Ising model on the honeycomb lattice, with J₁, J₂, J₄, J₅ and h

The infinite honeycomb lattice consists of the integer points (x, y) with x − y not divisible by 3, with metric R² = x² + xy + y². Each site has a spin σ = ±1, and H = Σ J σᵢσⱼ − Σ h σᵢ, counting each pair once, with couplings labelled by symmetry class.

class | R² | example | pairs per site
1 | 1 | (1,0) to (0,1) | 3/2
2 | 3 | (2,0) to (0,1) | 3
4 | 7 | (−2,0) to (0,1) | 3
5 | 9 | (−2,0) to (1,0) | 3

Bound the ground-state energy per site, E₀, for (J₁, J₂, J₄, J₅, h) = (−4, −1, 1, 1, 3), (3, 1, 1, 1, 20), (5, 1, −1, −1, 4) and (8, 2, −1, −1, 14).

With spatial averages M = ⟨σ⟩ and C = ⟨σᵢσⱼ⟩, the energy per site is E = (3/2)J₁C₁ + 3J₂C₂ + 3J₄C₄ + 3J₅C₅ − hM. An inequality that holds in every state of a small cluster can be averaged over all the cluster's symmetry images. That makes it a linear constraint on these moments in any configuration, periodic or not. Below, a, b, c, … are the values on a cluster's sites, in order, and brackets give the classes of their pairs. Each step adds a constraint that the last optimum violates, and minimizes E again. The steps were picked from a wider search, with the final certificate known.

For (−4, −1, 1, 1, 3), E = −3M − 6C₁ − 3C₂ + 3C₄ + 3C₅. Term by term, E ≥ −18 at the moments (M, C₁, C₂, C₄, C₅) = (1, 1, 1, −1, −1).
On the pair a (−2,0), b (1,0) [in class 5], L₁ = ⟨(1−a)(1−b)⟩ = 1 − 2M + C₅ ≥ 0. It was −2 at the last optimum; now linear programming gives E ≥ −15 at (0, 1, 1, −1, −1).
On the triangle a (0,−1), b (1,0), c (2,0) [bc in class 1; ab in 2; ac in 4], ⟨(a−b+c)²⟩ = 3 − 2C₁ − 2C₂ + 2C₄ ≥ 1, as the sum is odd, so L₂ = 1 − C₁ − C₂ + C₄ ≥ 0. It was −2; now E ≥ −9 at (0, 1, 1, 1, −1).
On (0,1), (3,1), (0,4) [all pairs in class 5], (a+b+c)² ≥ 1 gives L₃ = 1 + 3C₅ ≥ 0. It was −2; now E ≥ −8 at (1/3, 1, 1, 1, −1/3).
On (−2,0), (1,0), (0,1) [bc in 1; ac in 4; ab in 5], (a+b−c)² ≥ 1 gives L₄ = 1 − C₁ − C₄ + C₅ ≥ 0. It was −4/3, but (1/3, 1, −1/3, −1/3, −1/3) still reaches −8.
On (1,0), (2,0), (0,1) [ab, ac in 1; bc in 2], (b+c−a)² ≥ 1 gives L₅ = 1 − 2C₁ + C₂ ≥ 0. It was −4/3; now E ≥ −7 at (1/3, 2/3, 1/3, 0, −1/3).
On the centred triangle a (−1,0), b (2,0), c (0,1), d (−1,3) [ac, bc, cd in 2; ab, ad, bd in 5], ⟨(a+b−c+d−1)²⟩ = 5 − 4M − 6C₂ + 6C₅ ≥ 1, so L₆ = 2 − 2M − 3C₂ + 3C₅ ≥ 0. It was −2/3; now E ≥ −20/3 at (1/3, 5/9, 1/9, −1/3, −1/3).
The certificate is E + 20/3 = L₁ + 3L₂ + (1/6)L₃ + (3/2)L₅ + (1/2)L₆, in which no term is negative. From above, a search of periodic cells suggests σ = −1 only at (0,−1), (1,−1), (−1,0), (1,0), (−1,1), (0,1), with periods (3,3), (−3,6) (18-site 3×3 cell). Per cell 6 of 27, 24 of 54, 36 of 54 and 36 of 54 pairs are antiparallel, which matches the optimum, so E₀ = −20/3.
Relative to the ordering energy (a uniformly random configuration’s energy minus this one’s), 20/3, the gap went 170%, 125%, 35%, 20%, 20%, 5.0%, 0, and dropping one constraint reopens it to 20% (L₁), 80% (L₂), 5.0% (L₃), 20% (L₅) or 5.0% (L₆). For general couplings the multipliers are (J₁ + 4J₂ + 6J₄ + 2h)/4 on L₁, 3J₄ on L₂, (J₁ + 4J₂ + 6J₄ + 6J₅ − h)/6 on L₃, (−3J₁ − 6J₄)/4 on L₅ and (−J₁ − 4J₂ − 6J₄)/4 on L₆. Varying h alone, the proof holds for 1 ≤ h ≤ 4. Above 4 the structure is beaten by σ = +1 everywhere, with moments (1, 1, 1, 1, 1).

For (3, 1, 1, 1, 20), E = −20M + (9/2)C₁ + 3C₂ + 3C₄ + 3C₅. With L₁ to L₆, E ≥ −55/2 at (1, −1, −1, −1, 1).
On (1,0), (0,1) [in class 1], L₇ = ⟨(1−a)(1−b)⟩ = 1 − 2M + C₁ ≥ 0. It was −2; now E ≥ −16 at (1/2, 0, −1, −1, 0).
On (−2,0), (0,1) [in class 4], L₈ = ⟨(1−a)(1−b)⟩ = 1 − 2M + C₄ ≥ 0. It was −1; now E ≥ −79/6 at (1/3, −1/3, −1, −1/3, −1/3).
On (1,0), (3,1), (0,2) [ac in 2; ab, bc in 4], (a+b+c)² ≥ 1 gives L₉ = 1 + C₂ + 2C₄ ≥ 0. It was −2/3; now E ≥ −13 at (1/2, 0, −1, 0, 0).
On (2,0), (0,1) [in class 2], L₁₀ = ⟨(1−a)(1−b)⟩ = 1 − 2M + C₂ ≥ 0. It was −1; now E ≥ −67/6 at (1/3, −1/3, −1/3, −1/3, −1/3).
On the parallelogram a (1,0), b (2,0), c (−1,1), d (0,1) [ab, ad, cd in 1; ac, bd in 2; bc in 4], ⟨(a+b+c+d−1)²⟩ = 5 − 8M + 6C₁ + 4C₂ + 2C₄ ≥ 1, so L₁₁ = 2 − 4M + 3C₁ + 2C₂ + C₄ ≥ 0. It was −4/3; now E ≥ −10 at (1/2, 0, 0, 0, 0).
The certificate is E + 10 = 3L₁ + (15/8)L₇ + (17/8)L₈ + (5/4)L₁₀ + (7/8)L₁₁. Take σ = −1 only at (0,1), (2,1), with periods (2,2), (−2,4) (8-site 2×2 cell). Per cell 6 of 12, 12 of 24, 12 of 24 and 12 of 24 pairs are antiparallel, which matches the optimum, so E₀ = −10.
Relative to the ordering energy, 10, the gap went 175%, 60%, 32%, 30%, 12%, 0, and dropping one constraint reopens it to 10% (L₁), 25% (L₇), 17% (L₈), 8.3% (L₁₀) or 12% (L₁₁). For general couplings the multipliers are 3J₅ on L₁, (3J₁ − 18J₂ − 18J₄ − 18J₅ + 3h)/8 on L₇, (18J₄ + h − 3J₁ − 6J₂ − 6J₅)/8 on L₈, (6J₂ + h − 3J₁ − 6J₄ − 6J₅)/4 on L₁₀ and (3J₁ + 6J₂ + 6J₄ + 6J₅ − h)/8 on L₁₁. Varying h alone, the proof holds for 15 ≤ h ≤ 27. Above 27 the structure is beaten by σ = +1 everywhere, with moments (1, 1, 1, 1, 1).

For (5, 1, −1, −1, 4), E = −4M + (15/2)C₁ + 3C₂ − 3C₄ − 3C₅. With L₁ to L₁₁, E ≥ −29/2 at (−1/2, −1, −1, 1, 1).
On the sites of L₄, (b+c−a)² ≥ 1 gives L₁₂ = 1 + C₁ − C₄ − C₅ ≥ 0. It was −2; now E ≥ −47/6 at (−2/3, −1, −1, 1/3, −1/3).
On the sites of L₅, (a+b+c)² ≥ 1 gives L₁₃ = 1 + 2C₁ + C₂ ≥ 0. It was −2; now E ≥ −41/6 at (1/3, −1/3, −1/3, 1, −1/3).
On the centred triangle a (1,−1), b (1,0), c (2,0), d (0,1) [ab, bc, bd in 1; ac, ad, cd in 2], ⟨(a+b+c+d−1)²⟩ = 5 − 8M + 6C₁ + 6C₂ ≥ 1, so L₁₄ = 2 − 4M + 3C₁ + 3C₂ ≥ 0. It was −4/3; now E ≥ −59/10 at (1/5, −3/5, 1/5, 11/15, −1/3).
On a (0,−1), b (−1,0), c (1,0), d (2,0), e (0,1), f (0,2) [ab, cd, ce, ef in 1; ac, be, cf, de in 2; ae, bc, df in a further class 3, with R² = 4; ad, bf in 4; af, bd in 5], ⟨(2c+2d+2e+2f−a−b−1)²⟩ = 19 − 12M + 26C₁ + 8C₂ − 8C₄ − 8C₅ ≥ 1, so L₁₅ = 9 − 6M + 13C₁ + 4C₂ − 4C₄ − 4C₅ ≥ 0. It was −4/5; now E ≥ −125/22 at (1/11, −5/11, −1/11, 29/33, −1/3).
On a (1,0), b (2,0), c (0,1), d (2,1), e (3,1), f (0,2), g (1,3) [ab, ac, bd, cf, de in 1; ad, af, bc, be, df, dg, fg in 2; bf, cd, eg in 3; ae, bg, cg, ef in 4; ag, ce in 5], ⟨(2a+b+2c−d−e+f−g)²⟩ = 13 + 16C₁ − 12C₄ − 8C₅ ≥ 1, so L₁₆ = 3 + 4C₁ − 3C₄ − 2C₅ ≥ 0. It was −26/33, but (1/11, −5/11, −1/11, 1/11, 5/11) still reaches −125/22.
On a (1,0), b (2,0), c (−1,1), d (0,1), e (2,1), f (0,2), g (1,2), add these lines, whose means follow the arrows:
  −4(a + b + d + e + f + g) → −24M
  7(ad + be + df + eg) + 6cd + 4(ab + fg) → 42C₁
  4(af + bg) + 3(ac + cf) + ae + bd + dg + ef → 18C₂
  −3(bc + cg) → −6C₄
  −6ce → −6C₅
  ag + bf − 2de → 0, in class 3
Over 2⁷ states the least sum is −24, so L₁₇ = 4 − 4M + 7C₁ + 3C₂ − C₄ − C₅ ≥ 0. It was −4/11; now E ≥ −11/2 at (1/3, −1/3, 1/9, 1/3, 1/3).
The certificate is E + 11/2 = (5/2)L₁₂ + (1/2)L₁₄ + (1/2)L₁₇. Take σ = −1 only where 4x − y ≡ 1, 2, 4, 11 mod 12 (8-site cell). Per cell 8 of 12, 16 of 24, 8 of 24 and 8 of 24 pairs are antiparallel, and the moments are (0, −1/3, −1/3, 1/3, 1/3), so E₀ = −11/2.
Relative to the ordering energy, 11/2, the gap went 164%, 42%, 24%, 7.3%, 3.3%, 3.3%, 0, and dropping one constraint reopens it to 11% (L₁₂), 9.1% (L₁₄) or 3.3% (L₁₇). The simpler choice of σ = −1 only where x ≡ 0 mod 3 (6-site √3×√3 cell) has moments (1/3, 1/9, −1/3, 1/9, 1), so the certificate's nonzero term is L₁₇ = 4/3, and it lies (1/2)·(4/3) = 2/3 above the lower bound.

For (8, 2, −1, −1, 14), E = −14M + 12C₁ + 6C₂ − 3C₄ − 3C₅. With L₁ to L₁₇, E ≥ −10 at (1/2, 0, 0, 1, 0).
On a (0,−1), b (1,−1), c (−1,0), d (1,0), e (2,0), f (−1,1), g (0,1), k (0,2), add:
  −3(b + e + f + k) − 5(d + g) → −22M
  4ac + 3(de + dg + gk) + ab + bd + cf + fg → 17C₁
  3(dk + eg) + af + bc + bg + df − 2(ad + cg) → 6C₂
  −3(ae + ck) → −6C₄
  −3(ak + ce) → −6C₅
  3ek + bf − 2(ag + cd) → 0, in class 3
Over 2⁸ states the least sum is −15, so L₁₈ = 15 − 22M + 17C₁ + 6C₂ − 6C₄ − 6C₅ ≥ 0. It was −2; now E ≥ −66/7 at (5/21, −1/3, −1/63, 1/3, 1/3).
On the sites of L₁₈, add:
  2(a + c) − (b + f) − 3(e + k) − 4(d + g) → −12M
  4(ac + dg) + 3(de + gk) + ab + bd + cf + fg → 18C₁
  3(dk + eg) + af + bc + bg + df − 2(ad + cg) → 6C₂
  −3(ae + ck) → −6C₄
  −3(ak + ce) → −6C₅
  3ek + bf − 2(ag + cd) → 0, in class 3
Over 2⁸ states the least sum is −12, so L₁₉ = 2 − 2M + 3C₁ + C₂ − C₄ − C₅ ≥ 0. It was −10/63; now E ≥ −28/3 at (1/3, −1/3, 1/9, 7/9, −1/3).
The certificate is E + 28/3 = (1/3)L₇ + L₁₄ + (1/3)L₁₈ + L₁₉. Take σ = −1 only at (0,−1), (2,0), (0,1), (1,3), with periods (3,−3), (3,3) (12-site cell). Per cell 12 of 18, 16 of 36, 12 of 36 and 16 of 36 pairs are antiparallel, and the moments are (1/3, −1/3, 1/9, 1/3, 1/9), so E₀ = −28/3.
Relative to the ordering energy, 28/3, the gap went 7.1%, 1.0%, 0, and dropping one constraint reopens it to 0.49% (L₇), 8.3% (L₁₄), 7.1% (L₁₈) or 1.0% (L₁₉). The simpler choice of σ = −1 only where 4x − y ≡ 1, 11 mod 12 (8-site cell) has moments (1/2, 0, 0, 1/3, 1/3), so the certificate's nonzero term is L₁₉ = 1/3, and it lies 1/3 above the lower bound.

The searches whose results were kept took 1 s.